Is there a complete gap above band 4 of a square lattice with plane group p4mm?

An atom in the infinite continuum has H = −∇² + V with

V = 0.6 (cos x + cos y) + cos x cos y − 0.3 (cos 3x + cos 3y).

Lengths are in units of a/2π and energies of (2πħ/a)²/2m, for a square of side a. Reciprocal vectors G = (h, j) have integer entries, and |G|² = h² + j². Bound Δ = min E₅(k) − max E₄(k), over the whole Brillouin zone of the primitive cell.

Bounds are rounded outwards (lower ones down, upper ones up), and squared distances are rounded up. Percentages and bounds on Δ come from the printed numbers, unless marked “before rounding” or “by slope”.

Term by term V ≥ −(0.6×2 + 1×1 + 0.3×2) = −2.8, and subdividing the cell proves V ≥ v = −1.09. Treated as separate oscillators (uncertified), the wells give Δ ≈ 0.29.

well at (in units of π) | per primitive cell | V | curvatures κ | quanta √(2κ) | lowest level
(0, 0.81) | 4 | −1.09 | 1.83, 2.93 | 1.91, 2.42 | 1.08
(0.67, 0.67) | 4 | −0.95 | 2.01, 3.46 | 2.00, 2.63 | 1.37
(0, 0) | 1 | 1.60 | 1.10, 1.10 | 1.48, 1.48 | 3.08

Symmetry and time reversal leave 1/8 of the zone, a triangle with corners Γ = (0, 0), X = (1/2, 0) and M = (1/2, 1/2), where |k|² ≤ 1/2. Plane waves up to a cutoff give upper bounds. On the rest H(k) ≥ d(G) = (|G| − |k|max)² − 1.09. If every d exceeds 2.1, subtracting Σ V|G⟩⟨G|V/(d − 2.1) over them (Schur) gives a lower matrix, whose levels below 2.1 are lower bounds at every k. Where a coarse search puts the edges, the two matrices give:

G² up to | waves | least d | E₄ at (3/10, 1/5) | E₅ at Γ
2 | 9 | (√4 − 0.707)² − 1.09 ≈ 0.6 | ≤ 1.254, no lower bound | ≤ 1.132, no lower bound
5 | 21 | (√8 − 0.707)² − 1.09 ≈ 3.4 | [1.187, 1.217] | [1.077, 1.112]
13 | 45 | (√16 − 0.707)² − 1.09 ≈ 9.8 | [1.2057, 1.2091] | [1.1010, 1.1049]
29 | 97 | (√32 − 0.707)² − 1.09 ≈ 23.4 | [1.207298, 1.207300] | [1.102768, 1.102769]

With 97 waves, the symmetry points and corners show that Δ ≤ 1.103 − 0.992 = 0.111:

k | levels for V = 0 | lower bands, roughly | E₄ | E₅
Γ | 0, 1 (×4) | −0.26, 0.46, 0.80 | [0.800, 0.801] | [1.102, 1.103]
X | 1/4 (×2), 5/4 (×4) | −0.12, 0.09, 0.83 | [0.892, 0.893] | [1.346, 1.347]
M | 1/2 (×4), 5/2 (×8) | 0.13, 0.13, 0.13 | [0.992, 0.993] | [1.953, 1.954]

In between, use that H(k) − |k|² is affine in k. Cut the domain into six cells and freeze the four lowest states of each centre. Their top Ritz value is at least E₄ and convex in k, so the corners prove E₄ ≤ 1.299:

corners | top Ritz value there
Γ, (1/4, 0), (1/4, 1/4) | 0.903, 0.877, 1.276
(1/4, 0), (3/8, 1/8), (1/4, 1/8) | 0.845, 1.109, 1.057
(1/4, 0), X, (3/8, 1/8) | 0.860, 0.924, 1.103
(1/4, 1/8), (3/8, 1/8), (1/4, 1/4) | 1.053, 1.123, 1.290
(1/4, 1/4), X, (1/2, 1/4) | 1.288, 1.113, 1.299
(1/4, 1/4), (1/2, 1/4), M | 1.249, 1.116, 1.005

For E₅, cut the domain afresh, and in each cell add to the lower matrix a large multiple of the projector on the centre's four lowest states. That has rank four, so the least eigenvalue μ is still at most E₅. For any point c, μ − |k − c|² is concave in k, so its least value at the corners bounds the whole cell. With rounded entries this gives E₅ ≥ 1.063:

corners | μ there | c | squared distance to c | least difference
Γ, (1/8, 0), (1/8, 1/8) | 1.063, 1.173, 1.213 | Γ | 0, 0.016, 0.032 | 1.063
(1/8, 0), (1/4, 0), (1/8, 1/8) | 1.183, 1.349, 1.203 | (1/8, 0) | 0, 0.016, 0.016 | 1.183
(1/8, 1/8), (1/4, 0), (1/4, 1/4) | 1.212, 1.335, 1.212 | (0.19, 0.19) | 0.009, 0.040, 0.008 | 1.203
(1/4, 0), X, (1/4, 1/4) | 1.360, 1.292, 1.213 | (0.3, 0.2) | 0.043, 0.080, 0.005 | 1.208
(1/4, 1/4), X, (1/2, 1/4) | 1.224, 1.133, 1.223 | (0.47, 0.03) | 0.097, 0.002, 0.050 | 1.127
(1/4, 1/4), (1/2, 1/4), M | 1.251, 1.404, 1.952 | (1/4, 1/4) | 0, 0.063, 0.125 | 1.251

Conversely, E₄ ≥ 1.2372209 at about (0.244, 0.244), found by the bisection below, and E₅ ≤ 1.1027690 at Γ, so Δ ≤ −0.1344519. The slack is the distance to that, as a share of its size. Now bisect the worst cell repeatedly, each half keeping its parent's bound if that is better. Here the corner values and distances aren't rounded. For comparison, the last column uses only that √(E + 1.09) has slope at most 1 in k, with at least as many cells.

cells | max E₄ ≤ | min E₅ ≥ | Δ ≥ | slack | time | Δ ≥, by slope
1 + 1 | 2.006 | 0.795 | −1.211 | 801% | 12 ms | −2.170
6 + 6 | 1.299 | 1.063 | −0.236 | 76% | 0.1 s | −0.793
24 + 24 | 1.2447 | 1.1027 | −0.1420 | 5.6% | 0.4 s | −0.362
100 + 24 | 1.2372229 | 1.1027682 | −0.1344547 | 0.0021% | 0.8 s | −0.174

So −0.1344547 ≤ Δ ≤ −0.1344519, and the bands overlap. Before rounding, the cutoff's uncertainty in the two levels behind the upper bound makes up 86% of this interval. Discarding the cells whose bounds rule them out puts the maximum within 0.001 of (0.244, 0.244) and the minimum within 0.00049 of Γ, up to symmetry, so the overlap is indirect. The symmetry points and corners alone overestimate Δ by at least 1.102 − 0.993 + 0.1344 = 0.2434.

The same proof at other depths gives:

V scaled by | max E₄ | min E₅ | Δ
0.5 | [1.319, 1.320] | [1.169, 1.170] | [−0.151, −0.149]
1 | [1.2372209, 1.2372229] | [1.1027682, 1.1027690] | [−0.1344547, −0.1344519]
1.5 | [1.127, 1.128] | [0.909, 0.910] | [−0.219, −0.217]
2 | [0.986, 0.987] | [0.666, 0.667] | [−0.321, −0.319]